Raising a 2-RDM bound without knowing the answer: 11 electrons in 8 orbitals of H₂N···H···OOH with H1 1.71 Å from N and 1.01 Å from O5

The reacting complex H₂N···H···OOH, with H1 1.71 Å from N and 1.01 Å from O5, in a straight line. Bond lengths in Å: O5–O6 1.42. We keep 11 electrons in 8 localized ROHF/cc-pVDZ orbitals of the doublet, and freeze the other 16. Filled in the mean field: 1 = σ(H1–O5), 2 = sp(O6), 3 = σ(O5–O6), 4 = p(O6), 5 = p(O5). Half filled: 6 = p(N). Empty: 7 = σ*(O5–O6), 8 = σ*(H1–O5).

H = Σ h_pq E_pq + ½ Σ (pq|rs)(E_pq E_rs − δ_qr E_ps), where E_pq = a_p†a_q + b_p†b_q, and a and b annihilate up and down electrons. Our bounds are for this finite model, defined by these rounded integrals, with h_pq = h_qp, (pq|rs) = (qp|rs) = (rs|pq) and all others zero. Repulsion integrals under 12 were replaced by their mean field. All energies are in millihartree.
h11 = −5583, h22 = −5572, h33 = −6047, h44 = −5223, h55 = −5153, h66 = −2452, h77 = −5351, h88 = −3901, h12 = −33, h13 = −344, h14 = −1, h15 = 1, h16 = 240, h17 = −171, h18 = 649, h23 = −300, h26 = 2, h27 = 250, h36 = 4, h37 = 32, h38 = 22, h45 = −91, h46 = 1, h56 = −2, h67 = 3, h68 = −323, h78 = 1
(11|11) = 866, (11|22) = 309, (11|33) = 517, (11|44) = 310, (11|55) = 668, (11|66) = 252, (11|77) = 533, (11|88) = 697, (22|22) = 904, (22|33) = 548, (22|44) = 734, (22|55) = 314, (22|66) = 165, (22|77) = 566, (22|88) = 276, (33|33) = 750, (33|44) = 574, (33|55) = 565, (33|66) = 182, (33|77) = 704, (33|88) = 426, (44|44) = 789, (44|55) = 335, (44|66) = 158, (44|77) = 574, (44|88) = 274, (55|55) = 786, (55|66) = 200, (55|77) = 582, (55|88) = 538, (66|66) = 666, (66|77) = 182, (66|88) = 316, (77|77) = 713, (77|88) = 439, (88|88) = 664
(13|13) = 29, (15|15) = 65, (17|17) = 32, (18|18) = 169, (23|23) = 38, (24|24) = 107, (27|27) = 54, (34|34) = 30, (35|35) = 28, (37|37) = 223, (38|38) = 13, (47|47) = 27, (57|57) = 28, (58|58) = 24, (68|68) = 21, (78|78) = 17
(11|12) = −17, (11|13) = 16, (11|16) = −53, (11|17) = 14, (11|18) = −95, (11|23) = 18, (11|27) = −44, (11|37) = 159, (11|38) = −18, (11|68) = 56, (22|13) = 24, (22|16) = −12, (22|17) = 23, (22|18) = −21, (22|27) = 17, (22|37) = −189, (22|68) = 16, (33|13) = 45, (33|16) = −34, (33|17) = 38, (33|18) = −104, (33|23) = 44, (33|27) = −60, (33|68) = 36, (44|13) = 20, (44|16) = −14, (44|17) = 24, (44|18) = −30, (44|23) = 22, (44|37) = −181, (44|68) = 17, (55|13) = 19, (55|16) = −48, (55|18) = −161, (55|27) = −48, (55|37) = 180, (55|68) = 49, (55|78) = 16, (66|16) = 29, (66|18) = 36, (66|37) = 17, (66|68) = −65, (77|13) = 31, (77|16) = −36, (77|17) = 27, (77|18) = −121, (77|23) = 26, (77|27) = −45, (77|68) = 38, (88|12) = −13, (88|16) = −24, (88|23) = 13, (88|27) = −34, (88|37) = 118, (88|38) = −17, (88|68) = 40
(13|17) = 29, (13|18) = −13, (13|38) = −13, (13|78) = −16, (15|35) = 16, (15|57) = 13, (15|58) = −31, (16|18) = 27, (16|37) = −16, (17|38) = −15, (17|78) = −19, (18|27) = 12, (18|37) = −66, (18|38) = −12, (18|68) = −12, (23|27) = −42, (23|37) = −19, (24|34) = 24, (24|47) = −19, (34|47) = −27, (35|57) = 26, (37|68) = 15, (38|78) = 13

We want a good lower bound on the energy E of the lowest doublet, and will compare with a trial state only at the end. The variational 2-RDM (two-electron reduced density matrix) lower bound, or bootstrap, is a semidefinite program. Its unknowns are the one- and two-body moments (expectation values), and it minimizes ⟨H⟩ under conditions that the true state meets. The moments that it finds, the minimizer, need not be those of any state. They can be taken real, and averaged over spin rotations. For an open shell, averaging over rotations makes the program smaller but the bound weaker. We start with the sum rules ⟨N⟩ = 11, ⟨E_pq N⟩ = 11⟨E_pq⟩ and ⟨S²⟩ = ¾, and with ⟨O†O⟩ ≥ 0 for every O that removes two electrons (the P condition), adds two (Q) or moves one (G). At each step we try further conditions, going on to larger ones, up to a limit, if none gains much. We shortlist them by their results, and from that list keep the cheapest that gains at least three quarters as much as the best.

For orbital 1, say, α1 = a1†a1, β1 = b1†b1, α1′ = 1 − α1, n1 = E11, m1 = 2 − n1, q1 = n1 − 1, S1 is its spin, and s1 projects on single occupation. Numbers are computed in floating point unless they are called proved. Proved bounds are rounded outwards. Unproved energies and gains can be off by 1 in their last digit, as we round them so that they add up. Working uses the printed numbers, an expectation value given without working uses the unrounded moments, and a 0 may be a small number rounded.

Step 1. P, Q and G give −32756.766. We show a few of the moments, rounded, in units of 10⁻⁴.
moment | meaning | minimizer
n7 | electrons in σ*(O5–O6) | 540
m3 | holes in σ(O5–O6) | 475
m1 | holes in σ(H1–O5) | 186
m3n7 | holes in σ(O5–O6) times electrons in σ*(O5–O6) | 914
m1n8 | holes in σ(H1–O5) times electrons in σ*(H1–O5) | 333
n7n8 | electrons in σ*(O5–O6) times electrons in σ*(H1–O5) | 161
S3·S6 | spin correlation of σ(O5–O6) and p(N) | 101
S6·S8 | spin correlation of p(N) and σ*(H1–O5) | −90
S1·S6 | spin correlation of σ(H1–O5) and p(N) | −56
E73² | a pair from σ(O5–O6) to σ*(O5–O6) | −2868
E81² | a pair from σ(H1–O5) to σ*(H1–O5) | −1656
E81E73 | electrons from σ(H1–O5) to σ*(H1–O5) and from σ(O5–O6) to σ*(O5–O6) | 875

Erdahl's T1 condition is ⟨O†O + OO†⟩ ≥ 0 for any sum O of products of three annihilators. The three-body terms cancel. T2 is like T1, but for products of a creator followed by two annihilators. The negative eigenvalues of the whole T1 matrix, over spin orbitals, add up to −832 in those units, with most weight on products of the orbitals 168 (27%), 367 (25%), 138 (6%) and 668 (6%). Those of T2 add up to −3873, led by 3†36 (6%), 8†68 (6%), 6†37 (6%) and 6†18 (5%).

To find the numbered tests, we scan thousands of simple inequalities at the minimizer, and pick a few that it breaks, favouring short ones with a large estimated gain.

(1) An orbital that is empty or doubly occupied acts as a spin ½ (Anderson's pseudospin), which adding a pair flips. W = ¼[(n1 − 1)(n6 − 1) − (E16² + E61²)] is a product of the pseudospins of σ(H1–O5) and p(N). It is ¼ or −¾ if neither is singly occupied, and otherwise 0. So W ≤ ¼(1 − s6).
⟨¼(1 − s6) − W⟩ = ⟨¼ − ¼ q6 − ¼ s6 + ¼ m1q6 + ½ E61²⟩ = 2500 − ¼(50) − ¼(9945) + ¼(−25) + ½(−2) = −6, which is impossible.

(2) X = α6 + α8 − β8 takes integer values, so X(X − 1) ≥ 0.
⟨½X(X − 1)⟩ = ⟨β8 + α6α8 − α6β8 − α8β8⟩ = 92 + 6 − 66 − 82 = −50, which is impossible.

T2′ extends T2 by letting each of its two squares add its own single annihilators, on any of the same orbitals, to O. Braces limit O to some orbitals. Three sets in braces give the orbitals for each of O's three factors. We can ask that a few orbitals have a positive reduced density matrix, with only the electron numbers and spins that the other orbitals can complete. Its higher moments are new unknowns, shared with any other condition on those orbitals.
A condition's cost is its number of Lagrange multipliers: one for an equation or inequality, and r(r + 1)/2 for each spin block with r rows, which makes 6304 for P, Q and G. Its least eigenvalue is that of its matrix at the current minimizer, in the moments' units, with a row for each distinct product of operators. Its gain is the rise in the bound when we add it and solve again. A density matrix has a row for each allowed state. Higher moments are chosen to make the least eigenvalue as large as possible, even where kept conditions share them.
To search for good orbitals for a type of condition, we estimate the gains of many choices, solve with up to three of the most promising, and list the best. Other candidates may just take the orbitals of a numbered test. In all we solve with 13 conditions, and list 8.
condition | cost | least eigenvalue | gain
density matrix of {6,8} | 15 | −12 | 0.428
density matrix of {1,6} | 15 | −5.9 | 0.091
T1 on {8}{1,5,6}{1,5,6} | 51 | −47 | 0.651
(2) for every choice of orbitals | 56 | – | 0.236
T2′ on {6,8} | 81 | −49 | 0.179
T2 on {1,8}†{1,6}{6,8} | 126 | −53 | 0.618
T1 on {1,5,6,8} | 220 | −47 | 0.823
T2 on {1,6,8} | 423 | −53 | 0.661
We keep T1 on {8}{1,5,6}{1,5,6}, and the bound rises to −32756.115.

Step 2. The unit is now 10⁻⁵. From here on we mostly pick moments that have changed a lot, or that a test below depends on.
moment | meaning | last minimizer | minimizer
m1 | holes in σ(H1–O5) | 1864 | 1762
n7 | electrons in σ*(O5–O6) | 5402 | 5333
m1q6 | holes in σ(H1–O5) times excess electrons in p(N) | −253 | 67
S6·S8 | spin correlation of p(N) and σ*(H1–O5) | −898 | −147
E81E73 | electrons from σ(H1–O5) to σ*(H1–O5) and from σ(O5–O6) to σ*(O5–O6) | 8749 | 8930

The negative eigenvalues of T1 add up to −4801, led by 168 (19%), 367 (12%), 178 (10%) and 138 (7%). Those of T2 add up to −29108, led by 7†18 (4%), 8†68 (3%), 7†37 (3%) and 7†67 (3%).

(3) The spin of σ(H1–O5) can't pair fully with σ(O5–O6) and σ*(H1–O5) at once. They have spin j ≤ 1, and its product with a spin ½ is at least −(j + 1)/2. So S1·(S3 + S8) ≥ −s1.
⟨s1 + S1·S3 + S1·S8⟩ = 240 + (−158) + (−142) = −60, which is impossible.

(4) This tests the amplitude for moving an electron from p(N) to σ*(H1–O5) with the T1 operators u = a1a6b8, v = b1a6a8 and w = a1a6b6, writing (u,v) for ⟨u†v + vu†⟩.
(u,u) = ⟨α1α6β8 + α1′α6′β8′⟩ = ⟨α1′ − α1′α6 − α1′β8 + α6β8⟩ = 881 − 433 − 743 + 488 = 193
(v,v) = ⟨β1α6α8 + β1′α6′α8′⟩ = ⟨β1′ − β1′α6 − β1′α8 + α6α8⟩ = 881 − 481 − 743 + 390 = 47
(w,w) = ⟨α1α6β6 + α1′α6′β6′⟩ = ⟨α1′ − α1′α6 − α1′β6 + α6β6⟩ = 881 − 433 − 481 + 312 = 279
(u,v) = ⟨−a1†b8†b1a8⟩ = −95
(u,w) = ⟨−b8†b6α1′ + b8†b6α6⟩ = −75 + 274 = 199
(v,w) = ⟨−a8†b1†b6a1⟩ = −17
For O = 2u + 2v − w, (O,O) = 4(193) + 4(47) + 279 + 8(−95) − 4(199) − 4(−17) = −249, which is impossible.

(5) The spin of σ(H1–O5) can couple to σ*(O5–O6) only while that holds one electron, and S1·S7 is −¾ in a singlet and ¼ in a triplet. So S1·S7 ≤ ¼ s7.
⟨¼ s7 − S1·S7⟩ = ¼(228) − 111 = −54, which is impossible.

We solve with 15 conditions, and list 10.
condition | cost | least eigenvalue | gain
density matrix of {1,7} | 15 | −35 | 0.054
T1 on {1,6,8} | 37 | −88 | 0.092
(5) for every choice of orbitals | 56 | – | 0.051
T2′ on {1,7} | 81 | −124 | 0.051
(3) for every choice of orbitals | 168 | – | 0.079
T1 on {1,3,7,8} | 220 | −102 | 0.224
(4) for every choice of orbitals | 336 | – | 0.037
T2 on {1,3,8} | 423 | −70 | 0.118
T2 on {1,3,7}†{1,3}{1,7,8} | 681 | −174 | 0.690
T1 on {1,3,8}{1,2,7,8}{2,3,7,8} | 796 | −141 | 0.369
We keep T2 on {1,3,7}†{1,3}{1,7,8}, and the bound rises to −32755.425.

Step 3. The unit is now 10⁻⁴.
moment | meaning | last minimizer | minimizer
n8 | electrons in σ*(H1–O5) | 177 | 170
S3·S6 | spin correlation of σ(O5–O6) and p(N) | 25 | −2
S6·S7 | spin correlation of p(N) and σ*(O5–O6) | −11 | 18
S6·S8 | spin correlation of p(N) and σ*(H1–O5) | −15 | −18
E31 | an electron from σ(H1–O5) to σ(O5–O6) | 65 | 73

The negative eigenvalues of T1 add up to −335, led by 168 (22%), 367 (14%), 178 (10%) and 138 (5%). Those of T2 add up to −1996, led by 7†67 (6%), 8†68 (5%), 6†18 (4%) and 6†37 (3%).

(6) While σ*(H1–O5) holds one electron, the other orbitals have spin 0 or 1, to make ½ in all. Then S8·S = ½(S² + S8² − (S − S8)²) is ¾ or −¼. So S8·S ≥ −¼ s8.
⟨S8·S⟩ = ⟨¾ s8 + S1·S8 + S2·S8 + S3·S8 + S4·S8 + S5·S8 + S6·S8 + S7·S8⟩ = ¾(27) + (−16) + 0 + 8 + 0 + (−2) + (−18) + (−10) = −17.75
⟨¼ s8 + S8·S⟩ = ¼(27) + (−17.75) = −11, which is impossible.

We solve with 17 conditions, and list 10.
condition | cost | least eigenvalue | gain
(6) alone | 1 | – | 0.020
(6) for every choice of orbitals | 8 | – | 0.020
T2′ on {6,8} | 81 | −2.8 | 0.006
T2 on {3,7,8}†{1,8}{1,7,8} | 345 | −3.9 | 0.085
T2 on {1,6,8} | 423 | −6.7 | 0.052
T1 on {1,6,8}{1,3,5,6}{1,3,5,8} | 796 | −9.7 | 0.245
density matrix of {1,3,7,8} | 847 | −0.29 | 0.661
T1 on {1,3,5,6,8} | 875 | −9.7 | 0.246
T2 on {1,3,7,8}†{1,7,8}{1,3,7,8} | 2130 | −7.6 | 0.357
T1 on {1,3,4,5,6,8} | 2695 | −9.9 | 0.250
We keep the density matrix of {1,3,7,8}, and the bound rises to −32754.764.

Step 4.
moment | meaning | last minimizer | minimizer
m1n7 | holes in σ(H1–O5) times electrons in σ*(O5–O6) | 104 | 64
n7n8 | electrons in σ*(O5–O6) times electrons in σ*(H1–O5) | 95 | 54
S6·S7 | spin correlation of p(N) and σ*(O5–O6) | 18 | 22
E86 | an electron from p(N) to σ*(H1–O5) | 33 | 40
E71E83 | electrons from σ(H1–O5) to σ*(O5–O6) and from σ(O5–O6) to σ*(H1–O5) | 30 | −60

The negative eigenvalues of T1 add up to −218, led by 168 (22%), 367 (18%), 178 (10%) and 377 (5%). Those of T2 add up to −1354, led by 7†67 (7%), 6†37 (5%), 8†68 (4%) and 7†37 (3%).

(7) This tests the amplitude for moving an electron from p(N) to σ*(H1–O5) with the T1 operators u = a1b6a8, v = a1a6b6, w = a1a8b8 and x = b1a6a8.
(u,u) = ⟨α1β6α8 + α1′β6′α8′⟩ = ⟨α1′ − α1′β6 − α1′α8 + β6α8⟩ = 84 − 49 − 77 + 48 = 6
(v,v) = ⟨α1α6β6 + α1′α6′β6′⟩ = ⟨α1′ − α1′α6 − α1′β6 + α6β6⟩ = 84 − 44 − 49 + 32 = 23
(w,w) = ⟨α1α8β8 + α1′α8′β8′⟩ = ⟨α1′ − α1′α8 − α1′β8 + α8β8⟩ = 84 − 77 − 66 + 69 = 10
(x,x) = ⟨β1α6α8 + β1′α6′α8′⟩ = ⟨β1′ − β1′α6 − β1′α8 + α6α8⟩ = 84 − 49 − 66 + 37 = 6
(u,v) = ⟨a8†a6α1′ − a8†a6β6⟩ = 12 − 27 = −15
(u,w) = ⟨b8†b6α1′ − b8†b6α8⟩ = 12 − 6 = 6
(u,x) = ⟨−a1†b6†b1a6⟩ = 6
(v,w) = ⟨a8†b8†b6a6⟩ = −1
(v,x) = ⟨−a8†b1†b6a1⟩ = 0
(w,x) = ⟨a1†b8†b1a6⟩ = 0
For O = 2u + v − w − x, (O,O) = 4(6) + 23 + 10 + 6 + 4(−15) − 4(6) − 4(6) − 2(−1) − 2(0) + 2(0) = −43, which is impossible.

(8) While p(N) holds one electron, the other orbitals have spin 0 or 1, to make ½ in all. Then S6·S = ½(S² + S6² − (S − S6)²) is ¾ or −¼. So S6·S ≤ ¾ s6.
⟨S6·S⟩ = ⟨¾ s6 + S1·S6 + S2·S6 + S3·S6 + S4·S6 + S5·S6 + S6·S7 + S6·S8⟩ = ¾(9967) + 8 + 0 + (−1) + (−1) + (−5) + 22 + (−17) ≈ 7481
⟨¾ s6 − S6·S⟩ = ¾(9967) − 7481 = −5.75, which is impossible.

We solve with 19 conditions, and list 12. From a long list like this one we also drop some at random, but never the best of all.
condition | cost | least eigenvalue | gain
(8) alone | 1 | – | 0.016
(7) alone | 1 | – | 0.019
(8) for every choice of orbitals | 8 | – | 0.016
T1 on {1,6,8} | 37 | −7.5 | 0.034
density matrix of {1,5,6,8} | 847 | −0.23 | 0.403
T2 on {1,3,7,8}†{1,7,8}{1,3,7,8} | 2130 | 0.12 | 0.000
T1 on {3,5,6,8}{1,3,6,7,8}{1,5,6,7,8} | 2556 | −26 | 0.269
T2 on {1,3,7,8}†{1,8}{1,2,3,6,7} | 3592 | −11 | 0.231
T2 on {1,2,3,6,8}†{3,6,8}{1,3,6,7} | 6085 | −29 | 0.173
T1 on {1,2,3,4,5,7,8} | 6958 | −5.9 | 0.184
T2 on {1,2,3,7,8}†{1,2,7,8}{1,3,6,7,8} | 14575 | −49 | 0.392
all of T1 | 15792 | −30 | 0.493
The last addition has cut the gain of T2 on {1,3,7,8}†{1,7,8}{1,3,7,8} from 0.357 to 0.000. We keep the density matrix of {1,5,6,8}, and the bound rises to −32754.361.

Step 5.
moment | meaning | last minimizer | minimizer
q6 | excess electrons in p(N) | 31 | 21
S3·S6 | spin correlation of σ(O5–O6) and p(N) | −1 | −23
S6·S7 | spin correlation of p(N) and σ*(O5–O6) | 22 | 37
E31 | an electron from σ(H1–O5) to σ(O5–O6) | 69 | 74
E73² | a pair from σ(O5–O6) to σ*(O5–O6) | −2834 | −2842

The negative eigenvalues of T1 add up to −227, led by 367 (29%), 168 (20%), 178 (9%) and 377 (4%). Those of T2 add up to −1320, led by 7†67 (10%), 6†37 (7%), 8†68 (4%) and 6†18 (4%).

We solve with 4 conditions, and list 3.
condition | cost | least eigenvalue | gain
T1 on {1,2,3,4,5,7,8} | 6958 | −4.4 | 0.131
all of T1 | 15792 | −46 | 0.291
T2 on {1,2,3,5,6,7,8}†{2,3,7}{1,2,5,6,7,8} | 30765 | −59 | 0.327
We keep all of T1, and the bound rises to −32754.070.

Step 6.
moment | meaning | last minimizer | minimizer
S3·S6 | spin correlation of σ(O5–O6) and p(N) | −23 | 2
S6·S7 | spin correlation of p(N) and σ*(O5–O6) | 37 | 4
S6·S8 | spin correlation of p(N) and σ*(H1–O5) | −12 | −9
E54 | an electron from p(O6) to p(O5) | 10 | 12
E61E81 | electrons from σ(H1–O5) to p(N) and from σ(H1–O5) to σ*(H1–O5) | −162 | −169

The negative eigenvalues of T2 add up to −553, led by 7†37 (4%), 2†13 (2%), 7†17 (2%) and 3†28 (2%).

condition | cost | least eigenvalue | gain
T2 on {2,3,7}†{3,5,6,7,8}{1,2,3,5,6,7} | 10608 | −5.3 | 0.084
T2 on {1,2,3,6,7,8} | 27531 | −8.8 | 0.254
T2 on {1,2,3,5,6,7,8}†{2,3,7}{1,2,5,6,7,8} | 30765 | −7.2 | 0.207
We keep T2 on {1,2,3,6,7,8}, and the bound rises to −32753.816.

We stop here, as the conditions' gains have become small next to their total so far.

How much is still missing? The bound has risen by 2.950, while the sum of T2's negative eigenvalues, in units of 10⁻⁴, has gone from −3873 to −309. But that sum can't see what T2 itself misses, so a small one doesn't mean a small gap. To know, we need an upper bound.
A configuration lists the number of electrons in each orbital. The upper bound comes from a trial state, here the lowest doublet eigenvector, at −32753.136. Its main configurations, with their weights rounded down, are 22222100 96.6%, 22022120 2.0%, 02222102 0.56%, 12122111 0.22%, 21122120 0.09%, 20222120 0.07%. So the gap was 3.630 and is now 0.680, with 81% of it closed.

These six additions cost 45749. Leaving out each addition in turn would lose 0.000, 0.000, 0.034, 0.087, 0.150 and 0.254. So T2 on {1,3,7}†{1,3}{1,7,8}, for one, could now be dropped. For comparison, P, Q and G would leave 1.715 with all of T1 at a cost of 15792, or 0.062 with all of T2′ at a cost of 164856.

For the member of the multiplet with Sz = S, which S₊ annihilates, instead of the average over rotations, P, Q and G alone would cost 18200 and leave an energy gap of 2.435.

For the conditions that we kept, the Lagrange multipliers write H as a constant plus terms with nonnegative expectation values (a sum-of-squares certificate, too long to print). Rounding them and the trial state, checking in exact arithmetic and rounding the result outwards proves −32753.817 ≤ E ≤ −32753.136.
Evaluating the certificate in the trial state shows where the remaining gap is, rounded so as to add up: 0.012 in P, 0.083 in Q, 0.271 in G, 0.028 in the density matrix of {1,3,7,8}, 0.053 in the density matrix of {1,5,6,8}, 0.088 in all of T1 and 0.145 in T2 on {1,2,3,6,7,8}. The other conditions have under 0.001 each.